Cluster expansion of a lattice gas on the stacked kagome lattice: how to share the energy among clusters

The infinite stacked kagome lattice consists of the integer points (x, y, z) with x and y not both even, with metric R² = x² + xy + y² + z². Each site has an occupation n = 0 or 1, and H = Σ V nᵢnⱼ + Σ W nᵢnⱼnₖ − Σ μ nᵢ, counting each pair once, with couplings labelled by symmetry class. W₁ acts on every image of the equilateral triangle (1,0,0), (0,1,0), (1,1,0) (2/3 per site). W₂ acts on every image of the right triangle (1,0,0), (0,1,0), (1,0,1) (8 per site).

class | R² | example | pairs per site
1 | 1 | (1,0,0) to (0,1,0), Δz = 0 | 2
1′ | 1 | (1,0,0) to (1,0,1), Δz = ±1 | 1
2 | 2 | (0,1,0) to (1,0,1) | 4

Bound the ground-state energy per site, E₀, for (V₁, V₁′, V₂, W₁, W₂, μ) = (8, 5, 4, −3, −2, 7), (6, 6, 1, 1, −1, 17) and (4, 4, 2, −2, 1, 12).

With spatial averages θ = ⟨n⟩, P = ⟨nᵢnⱼ⟩ and T = ⟨nᵢnⱼnₖ⟩, the energy per site is E = 2V₁P₁ + V₁′P₁′ + 4V₂P₂ + (2/3)W₁T₁ + 8W₂T₂ − μθ. If a cluster's energy ε averages to E over its symmetry images, then E₀ ≥ min ε. Equal shares divide each coefficient by the number of such terms in the cluster. Optimized shares, from a linear program, move weight between terms that are congruent under the lattice's symmetries. Consistent marginals also allow differences of congruent products that are not in H, which average to zero too. Every bound is checked exactly on all states. The clusters need not be nested, and a site's letter also stands for its value.

sites | cluster | terms in θ, P₁, P₁′, P₂, T₁, T₂ | states up to symmetry
6 | a (1,0,0), b (0,1,0), c (1,1,0), d (1,0,1), e (0,1,1), f (1,1,1) | 6, 6, 3, 6, 2, 12 | 13
7 | a (1,1,−1), b (1,0,0), c (0,1,0), d (1,1,0), e (2,1,0), f (1,2,0), g (1,1,1) | 7, 6, 2, 8, 2, 8 | 42
9 | a (1,0,0), b (0,1,0), c (1,1,0), d (1,0,1), e (0,1,1), f (1,1,1), g (1,0,2), k (0,1,2), l (1,1,2) | 9, 9, 6, 12, 3, 24 | 74
10 | a (1,0,0), b (0,1,0), c (1,1,0), d (2,1,0), e (1,2,0), f (1,0,1), g (0,1,1), k (1,1,1), l (2,1,1), m (1,2,1) | 10, 12, 5, 12, 4, 24 | 168
12 | a (1,0,−1), b (0,1,−1), c (1,1,−1), d (1,0,0), e (0,1,0), f (1,1,0), g (1,0,1), k (0,1,1), l (1,1,1), m (1,0,2), o (0,1,2), p (1,1,2) | 12, 12, 9, 18, 4, 36 | 430

The 6-site cluster can be checked by hand. The table below lists its states up to symmetry, with their sums of the terms in θ, P₁, P₁′, P₂, T₁, T₂, and their energies.
For (8, 5, 4, −3, −2, 7), equal shares for (θ, P₁, P₁′, P₂, T₁, T₂) are (−7/6, 8/3, 5/3, 8/3, −1, −4/3), which gives ε₁ ≥ −7/6.
For (6, 6, 1, 1, −1, 17), equal shares are (−17/6, 2, 2, 2/3, 1/3, −2/3), which gives ε₂ ≥ −31/6.
For (4, 4, 2, −2, 1, 12), equal shares are (−2, 4/3, 4/3, 4/3, −2/3, 2/3), which gives ε₃ ≥ −8/3.

abcdef | sums of its terms | 6ε₁ | 6ε₂ | 3ε₃
000000 | 0, 0, 0, 0, 0, 0 | 0 | 0 | 0
000001 | 1, 0, 0, 0, 0, 0 | −7 | −17 | −6
000011 | 2, 1, 0, 0, 0, 0 | 2 | −22 | −8
000111 | 3, 3, 0, 0, 1, 0 | 21 | −13 | −8
001001 | 2, 0, 1, 0, 0, 0 | −4 | −22 | −8
001010 | 2, 0, 0, 1, 0, 0 | 2 | −30 | −8
001011 | 3, 1, 1, 1, 0, 1 | 13 | −27 | −4
001110 | 3, 1, 0, 2, 0, 0 | 27 | −31 | −6
001111 | 4, 3, 1, 2, 1, 2 | 40 | −18 | 2
011011 | 4, 2, 2, 2, 0, 4 | 24 | −28 | 8
011101 | 4, 2, 1, 3, 0, 2 | 46 | −28 | 4
011111 | 5, 4, 2, 4, 1, 6 | 59 | −19 | 20
111111 | 6, 6, 3, 6, 2, 12 | 72 | −14 | 44

For (8, 5, 4, −3, −2, 7), take particles only at (1,1,0), with periods (2,0,0), (0,2,0), (0,0,2) (6-site cell, space group Cmmm). Its moments (θ, P₁, P₁′, P₂, T₁, T₂) are (1/6, 0, 0, 0, 0, 0), so E₀ ≤ −7/6. The table gives a lowest state of each cluster under equal shares, and its lower bounds. Gaps, in brackets, are relative to the ordering energy (a uniformly random configuration’s energy minus this one’s), 7/2 + 7/6 = 14/3. Consistent marginals gain nothing over optimized shares on these clusters. An entry “same” repeats the bound to its left.

sites | lowest state | equal | optimized
6 | 000001 | −7/6 | same
7 | 0010010 | −2 (18%) | −7/4 (13%)
9 | 001000001 | −14/9 (8.3%) | −7/6
10 | 0000001001 | −7/5 (5.0%) | −7/6
12 | 001000001001 | −43/36 (0.60%) | −7/6

So E₀ = −7/6. On 7 sites equal shares pick 0010010, which, averaged over the cluster's symmetries, gives ⟨b⟩ = 1/2 but ⟨a⟩ = 0, although these are congruent.

For (6, 6, 1, 1, −1, 17), take particles only where x + y + z ≡ 0 mod 2 (6-site cell, space group Cmmm). Its moments are (1/2, 1/6, 0, 1/3, 0, 0), so E₀ ≤ −31/6. Gaps, in brackets, are relative to the ordering energy, −47/12 + 31/6 = 5/4. Consistent marginals gain nothing over optimized shares on these clusters.

sites | lowest state | equal | optimized
6 | 001110 | −31/6 | same
7 | 1010011 | −54/7 (204%) | −16/3 (13%)
9 | 011100011 | −49/9 (22%) | −31/6
10 | 0100110010 | −92/15 (77%) | −31/6
12 | 011100001110 | −97/18 (18%) | −31/6

So E₀ = −31/6. On 7 sites equal shares pick 1010011, which gives ⟨d⟩ = 0 but ⟨a⟩ = 1.

For (4, 4, 2, −2, 1, 12), take particles only where x + y ≡ 0 mod 2 (3-site cell, space group Cmmm). Its moments are (1/3, 0, 1/3, 0, 0, 0), so E₀ ≤ −8/3. Gaps, in brackets, are relative to the ordering energy, −1/6 + 8/3 = 5/2. Consistent marginals gain nothing over optimized shares on these clusters.

sites | lowest state | equal | optimized
6 | 000011 | −8/3 | same
7 | 0110110 | −88/21 (61%) | −16/5 (21%)
9 | 011000011 | −32/9 (36%) | −8/3
10 | 0000011011 | −52/15 (32%) | −8/3
12 | 001001000011 | −26/9 (8.9%) | −8/3

So E₀ = −8/3. On 7 sites equal shares pick 0110110, which gives ⟨bd⟩ = 0 but ⟨bc⟩ = 1.

The linear programs for the two largest clusters took 0.08 s on 10 sites and 0.2 s on 12 sites.